Quantum energy of scalar vibrations on the triakis triangular lattice with two types of bond at T = 1/8

The infinite triakis triangular lattice has sites A, B and C in each cell (r₁,r₂). With a bare letter meaning cell 0, the bonds of type 1 are the translates of A–B, A–B(−1,0), A–B(0,−1), B–B(1,0), B–B(0,1), B–C, B–C(−1,0) and B–C(0,−1); those of type 2 are the translates of B–B(1,−1). Each site has one displacement u, with mass 1. Bonds have energy ½κ(u − u′)², with κ = 2 on type 1 and 1 on type 2. With ħ and Boltzmann's constant 1, bound W, the excess of the quantum over the classical mean energy per mode.

Bounds are rounded outwards (lower ones down, upper ones up), and the gaps between them come from the printed numbers.

W is the mean of g = T(y coth y − 1), y = 4√x, over the eigenvalues x = ω² of D, the matrix of force constants. As a sum of 2Tx/(x + ν²) over Matsubara frequencies ν, g(x) has derivatives of alternating sign. The absolute entries of D map the site weights (1, 4, 1) to (30, 140, 30), at most 35 times as much, so x ≤ 35.

Summing the squares in a row of Dᵏ gives the diagonal of D²ᵏ.
At A and C, D²: 6² + 3×2² = 48; D⁴: 2×50² + 2×48² + 4×8² + 2×6² + 13×4² + 2×2² = 10152.
At B, D²: 22² + 10×2² + 2×1² = 526; D⁴: 526² + 4×76² + 4×50² + 2×48² + 2×28² + 4×8² + 4×6² + 16×4² + 4×2² + 2×1² = 316630.

For k = 0, 1, …, the moments mₖ = ⟨xᵏ⟩ begin 1, 34/3, 622/3, 13996/3, 336934/3, 2771308, 207867484/3, 5247930680/3. The means of (35 − x)xᵏ begin 71/3, 568/3, 7774/3, 152926/3, 3478766/3, 83119856/3.

A Gauss, Radau or Lobatto rule replaces the spectrum by a few weighted nodes with the same moments up to order K, fixing none, one or both ends of x's range as nodes. The others are the roots of a polynomial that is orthogonal under the weight which vanishes at those ends. The rule integrates a Hermite interpolant of g, whose remainder has one sign, so rules with a node at 0 give lower bounds and the others upper bounds.
K = 1: Lobatto gives (71/105) g(0) + (34/105) g(35), so W ≥ 0.917.
   Gauss gives g(34/3), so W ≤ 1.559.
K = 2: Radau gives (355/933) g(0) + (578/933) g(311/17), so W ≥ 1.247.
   Radau gives (71/81) g(8) + (10/81) g(35) ≈ 1.130 + 0.350, so W ≤ 1.480.
K = 3: Lobatto gives 0.2809 g(0) + 0.64905 g(3887/284) + 0.07000 g(35) ≈ 0 + 1.119 + 0.198, so W ≥ 1.317.
   Gauss, from the roots of 71x² − 2084x + 8898, gives 0.67612 g(5.1859) + 0.32388 g(24.166) ≈ 0.685 + 0.756, so W ≤ 1.441.
K = 4: Radau, from the roots of 7415x² − 229187x + 1140411, gives 0.07044 g(0) + 0.6292 g(6.233) + 0.30036 g(24.676) ≈ 0 + 0.707 + 0.708, so W ≥ 1.415.
   Radau, from the roots of 114665x² − 3221057x + 13213446, gives 0.6574 g(4.988) + 0.3308 g(23.10) + 0.01177 g(35) ≈ 0.652 + 0.754 + 0.033, so W ≤ 1.439.
K = 5: Lobatto, from the roots of x² − 29.78377x + 138.4032, gives 0.04703 g(0) + 0.63615 g(5.7614) + 0.311594 g(24.0223) + 0.005228 g(35) ≈ 0 + 0.6840 + 0.7247 + 0.0148, so W ≥ 1.423.
   Gauss, from the roots of 723015x³ − 31636390x² + 383850943x − 1164138474, gives 0.59492 g(4.5818) + 0.14326 g(13.909) + 0.2618 g(25.27) ≈ 0.5624 + 0.2492 + 0.6253, so W ≤ 1.437.

Gaps are relative to the last row's midpoint, W ≈ 1.43, and some odd K are skipped.
K | W ≥ | W ≤ | gap/W
6 | 1.4284 | 1.4360 | 0.53%
7 | 1.4290 | 1.4341 | 0.36%
8 | 1.4305 | 1.4338 | 0.23%
10 | 1.4322 | 1.4335 | 0.091%
12 | 1.43249 | 1.43313 | 0.045%
14 | 1.43277 | 1.43305 | 0.020%
16 | 1.43282 | 1.43299 | 0.012%
18 | 1.432878 | 1.432946 | 0.0048%
20 | 1.432896 | 1.432936 | 0.0028%
These rules and 20 exact moments took 0.2 s. The Wigner–Kirkwood series begins with about 7.555556 − 147.4370 + 5055.345 − 194720.5 ≈ −189805, with growing terms. At K = 8, knowing only x ≤ 70 gives W ≤ 1.4340, and having no ceiling W ≤ 1.4341, which multiply the gap by 1.1 and 1.1.

Taking diagonal elements on A alone, with moments 1, 6, 48, 584, 10152, 209752, …, bounds its kinetic energy per coordinate: 0.595022 ≤ ⟨p²/2m⟩ ≤ 0.595039, where classically it is 1/16.